Charge transfer with three strictly correlated electrons on 6 sites of a triangular lattice

A finite lattice model has three electrons, at most one per site. Along two unit vectors at 60°, the sites are A (1,0), B (1,1), C (2,1), D (0,2), E (1,2), F (2,2):

  A
   B C
  D E F

The softened Coulomb pair energy 120/√(r² + 1) is rounded to w = 85, 60, 54, 42 at squared distances r² = 1, 3, 4, 7. For 0 ≤ x ≤ 0.75 the mean occupations are ρ = A 0.1 + x, B 0.2 + x, C 0.55, D 0.4, E 0.75 − x, F 1 − x. A plan is a mixture of configurations (lists of occupied sites) with these means, and V(x) is the least mean repulsion of any plan.

The pair energies are
   B  C  D  E  F
A 85 60 60 54 42
B    85 85 85 60
C       60 85 85
D          85 54
E             85

Lower bounds. For a potential u on the sites, let c be the least of repulsion minus summed u over the 20 configurations. Averaging over a plan gives V(x) ≥ c + Σ u_i ρ_i(x), a line of slope u_A + u_B − u_E − u_F. Each u below is optimal at the stated x, and a configuration that attains c is in brackets.
1. At x = 0, u = (0, 49, 74, 43, 99, 68) has c = 181 − 167 = 14 (AEF) and Σuρ = 209.95 − 118x, so V ≥ 223.95 − 118x.
2. At x = 0.75, u = (43, 93, 43, 43, 37, 0) has c = 230 − 179 = 51 (ABC) and Σuρ = 91.5 + 99x, so V ≥ 142.5 + 99x.
3. Lines 1 and 2 cross at x ≈ 0.38, where u = (0, 43, 43, 12, 31, 19) has c = 187 − 62 = 125 (ABF) and Σuρ = 79.3 − 7x, so V ≥ 204.3 − 7x.
4. Lines 1 and 3 cross at x ≈ 0.18, where u = (0, 49, 49, 18, 49, 31) has c = 199 − 98 = 101 (ACE) and Σuρ = 111.7 − 31x, so V ≥ 212.7 − 31x.
5. Lines 2 and 3 cross at x ≈ 0.58, where u = (18, 68, 43, 18, 37, 0) has c = 230 − 129 = 101 (ABC) and Σuρ = 74 + 49x, so V ≥ 175 + 49x.
6. Lines 1 and 4 cross at x ≈ 0.13, where u = (0, 49, 74, 31, 87, 56) has c = 199 − 161 = 38 (ACE) and Σuρ = 184.15 − 94x, so V ≥ 222.15 − 94x.
7. Lines 3 and 4 cross at x = 0.35, where u = (0, 43, 43, 12, 37, 25) has c = 187 − 68 = 119 (ABF) and Σuρ = 89.8 − 19x, so V ≥ 208.8 − 19x.
8. Lines 3 and 5 cross at x ≈ 0.52, where u = (0, 50, 43, 12, 31, 12) has c = 187 − 62 = 125 (ABF) and Σuρ = 73.7 + 7x, so V ≥ 198.7 + 7x.
9. Lines 5 and 8 cross at x ≈ 0.56, where u = (6, 56, 31, 18, 37, 0) has c = 224 − 99 = 125 (ABE) and Σuρ = 63.8 + 25x, so V ≥ 188.8 + 25x.

Upper bounds. At both ends, and wherever the highest line changes, a plan attains it:
x = 0: 0.3 CEF + 0.25 CDF + 0.2 BEF + 0.15 DEF + 0.1 AEF costs 0.3·255 + 0.25·199 + 0.2·230 + 0.15·224 + 0.1·181 = 223.95.
Lines 1 and 6, x = 1.8/24 = 0.075: 0.325 CDF + 0.275 BEF + 0.175 AEF + 0.15 CEF + 0.075 CDE costs 0.325·199 + 0.275·230 + 0.175·181 + 0.15·255 + 0.075·230 = 215.1.
Lines 6 and 4, x = 9.45/63 = 0.15: 0.4 CDF + 0.35 BEF + 0.15 ACE + 0.1 AEF costs 0.4·199 + 0.35·230 + 0.15·199 + 0.1·181 = 208.05.
Lines 4 and 7, x = 3.9/12 = 0.325: 0.35 BDF + 0.325 ACE + 0.175 BCF + 0.1 AEF + 0.05 CDF costs 0.35·199 + 0.325·199 + 0.175·230 + 0.1·181 + 0.05·199 = 202.625.
Lines 7 and 3, x = 4.5/12 = 0.375: 0.375 ACE + 0.35 BDF + 0.125 BCF + 0.1 ABF + 0.05 CDF costs 0.375·199 + 0.35·199 + 0.125·230 + 0.1·187 + 0.05·199 = 201.675.
Lines 3 and 8, x = 5.6/14 = 0.4: 0.35 ACE + 0.35 BDF + 0.15 BCF + 0.1 ABF + 0.05 ACD costs 0.35·199 + 0.35·199 + 0.15·230 + 0.1·187 + 0.05·180 = 201.5.
Lines 8 and 9, x = 9.9/18 = 0.55: 0.4 ABF + 0.3 BCD + 0.2 ACE + 0.05 ACD + 0.05 BDF costs 0.4·187 + 0.3·230 + 0.2·199 + 0.05·180 + 0.05·199 = 202.55.
Lines 9 and 5, x = 13.8/24 = 0.575: 0.425 ABF + 0.325 BCD + 0.15 ACE + 0.075 ACD + 0.025 ABE costs 0.425·187 + 0.325·230 + 0.15·199 + 0.075·180 + 0.025·224 = 203.175.
Lines 5 and 2, x = 32.5/50 = 0.65: 0.35 ABF + 0.25 BCD + 0.15 ABC + 0.15 ACD + 0.1 ABE costs 0.35·187 + 0.25·230 + 0.15·230 + 0.15·180 + 0.1·224 = 206.85.
x = 0.75: 0.35 ABC + 0.25 ABF + 0.2 ABD + 0.15 BCD + 0.05 ACD costs 0.35·230 + 0.25·187 + 0.2·230 + 0.15·230 + 0.05·180 = 216.75.
Mixing neighbouring plans attains it in between, so V is exact throughout. Its greatest sag below its end-to-end chord is 18.68, and relative to that the largest gap was 118% with 2 lines, 22% with 3, 18% with 4, 9.2% with 5 to 7 and 1.4% with 8.

At a kink two potentials are optimal, so their difference stops a combination of counts n from fluctuating:
x | slope | in every optimal plan
0.075 | −118 → −94 | n(ABC) = 1
0.15 | −94 → −31 | 25n(AB) + 12n(D) − 13n(E) = 12, and also n(DE) = 1
0.325 | −31 → −19 | n(A) − n(E) = 0
0.375 | −19 → −7 | n(EF) = 1
0.4 | −7 → 7 | n(B) − n(F) = 0
0.55 | 7 → 25 | n(CF) = 1
0.575 | 25 → 49 | n(ABC) = 2
0.65 | 49 → 99 | n(ABD) = 2
For any bias b between −94 and −31, V(x) − bx is least at x = 0.15.